He⁺ in a hard sphere with a square-planar field

In atomic units and without spin, H = ½p² − 2/r + 0.07(x⁴ − 6x²y² + y⁴) in the continuum ball r < 3, with ψ = 0 at its wall. Enclose E, the lowest level with L_z ≡ 2 mod 4, even parity in y and odd parity in z. Levels are counted within that sector.

Bounds are rounded outwards (lower ones and floors down, upper ones up). Gaps come from the printed numbers.

Split off U = 0.07(x⁴ − 6x²y² + y⁴), which is at least −5.67 in the ball. The rest separates, and local energies bound its first levels:
level | orbital (m) | at least | with U = −5.67
1 | 4f (2) | 1.686 | −3.984
2 | 6h (2) | 3.931 | −1.739
3 | 5f (2) | 4.773 | −0.897
4 | 8k (2) | 6.667 | 0.997
5 | 8k (6) | 6.667 | 0.997
6 | 7h (2) | 8.229 | 2.559
7 | 6f (2) | 9.004 | 3.334
8 | 10m (2) | 9.908 | 4.238
9 | 10m (6) | 9.908 | 4.238
10 | 9k (2) | 12.196 | 6.526

Try f = r³(3 − r)Y(3, 2), where Y(ℓ, m) are normalized spherical harmonics with Condon–Shortley signs, taken real and going as cos mφ.
  (x⁴ − 6x²y² + y⁴)Y(3, 2) = r⁴[(8/33)Y(3, 2) − (16√11/429)Y(5, 2) + (4√858/429)Y(7, 6) + (0.022839)Y(7, 2)], and ⟨r⁴⟩ = 2673/91.
With ⟨½p²⟩ = 55/18 and ⟨1/r⟩ = 11/24, E ≤ 55/18 − 11/12 + 162/325 ≤ 2.638, and the variance is 6.510. Temple's bound E ≥ ⟨H⟩ − variance/(ρ − ⟨H⟩) needs a floor ρ under level 2 but above ⟨H⟩, and −1.739 is too low.

To raise it, replace U by sU − 5.67(1 − s), so that every level rises with s. A floor ρ for one level then stays valid at larger s. There, each negative root of (H − ρ)v = μ(H − ρ)²v in a basis gives a floor ρ + 1/μ for one of the levels below (Lehmann). With 100 polynomials, and each s chosen beforehand from their Ritz values:
s | floor used | new floors, from level 1 | seconds, given the matrices
0.35 | 6.526 for level 10 | −1.891, 0.362, 1.183, 2.953, 3.147, 4.640, 5.421, 6.163, 6.430 | 0.005
0.45 | 6.163 for level 8 | −1.296, 0.957, 1.773, 3.511, 3.758, 5.233, 6.017 | 0.004
0.55 | 6.017 for level 7 | −0.702, 1.550, 2.360, 4.070, 4.366, 5.824 | 0.004
0.75 | 5.824 for level 6 | 0.483, 2.730, 3.527, 5.187, 5.579 | 0.004
0.8 | 5.579 for level 5 | 0.779, 3.023, 3.817, 5.459 | 0.004
1 | 5.459 for level 4 | 1.958, 4.193, 4.970 | 0.004
With ρ = 4.193 as the floor for level 2, the single function f gives about 2.6374 − 6.510/1.556, so E ≥ −1.6. Four orthogonal functions, each normalized, do better:
function | row of H | row of H² | coefficient
r³(3 − r)Y(3, 2) | 2.637, 1.705, −0.283, 0.639 | 13.466, 29.419, −3.364, 8.782 | 30
r³(3 − r)(r − 9/4)Y(3, 2) | 1.705, 6.824, −0.196, 0.532 | 29.419, 103.379, −4.577, 13.279 | −8
r⁵(3 − r)Y(5, 2) | −0.283, −0.196, 5.546, −0.603 | −3.364, −4.577, 54.801, −10.844 | 1
r⁷(3 − r)Y(7, 6) | 0.639, 0.532, −0.603, 8.708 | 8.782, 13.279, −10.844, 142.156 | −1
That mixture has ⟨H⟩ ≈ 1963.424/966 ≈ 2.033, ⟨H²⟩ ≈ 4390.117/966 ≈ 4.545 and variance 0.412, so 1.84 ≤ E ≤ 2.04.

Lehmann's lower bound is Temple's for the best mixture. Here it and Ritz's upper bound use polynomials in r, x, y and z that vanish at the wall, and Δ ≈ 2.23 is the distance to level 2.
degree | functions | Lehmann from 4.193 | Ritz | gap/Δ | seconds, given the matrices
4 | 1 | −1.6 | 2.7 | 1.9 | 0.003
5 | 2 | 1.82 | 2.04 | 0.099 | 0.003
6 | 4 | 1.912 | 1.998 | 0.039 | 0.003
7 | 6 | 1.928 | 1.993 | 0.029 | 0.003
8 | 10 | 1.942 | 1.972 | 0.013 | 0.003
10 | 20 | 1.9566 | 1.9592 | 0.0012 | 0.003
12 | 35 | 1.95847 | 1.95880 | 1.5e-4 | 0.004
14 | 56 | 1.958602 | 1.958627 | 1.1e-5 | 0.005
17 | 100 | 1.9586222 | 1.9586241 | 8.5e-7 | 0.008
The first floor, −1.739, is below E itself.

The best function has ⟨x⁴ − 6x²y² + y⁴⟩ ≈ 3.11 (f has 7.12), and its largest weights are 0.9885 on Y(3, 2), 0.0074 on Y(7, 6), 0.0040 on Y(5, 2), 4.1e-5 on Y(11, 10) and 6.2e-6 on Y(9, 6) (uncertified).

Scaling the applied field:
factor | steps in s | level 2's floor before | after | lower | upper
0.1 | 1 | 3.364 | 3.968 | 1.71892 | 1.71893
0.3 | 1 | 2.230 | 4.033 | 1.78052 | 1.78053
0.7 | 4 | −0.038 | 4.137 | 1.88885 | 1.88886
1 | 6 | −1.739 | 4.193 | 1.95862 | 1.95863
1.3 | 8 | −3.440 | 4.229 | 2.01947 | 2.01950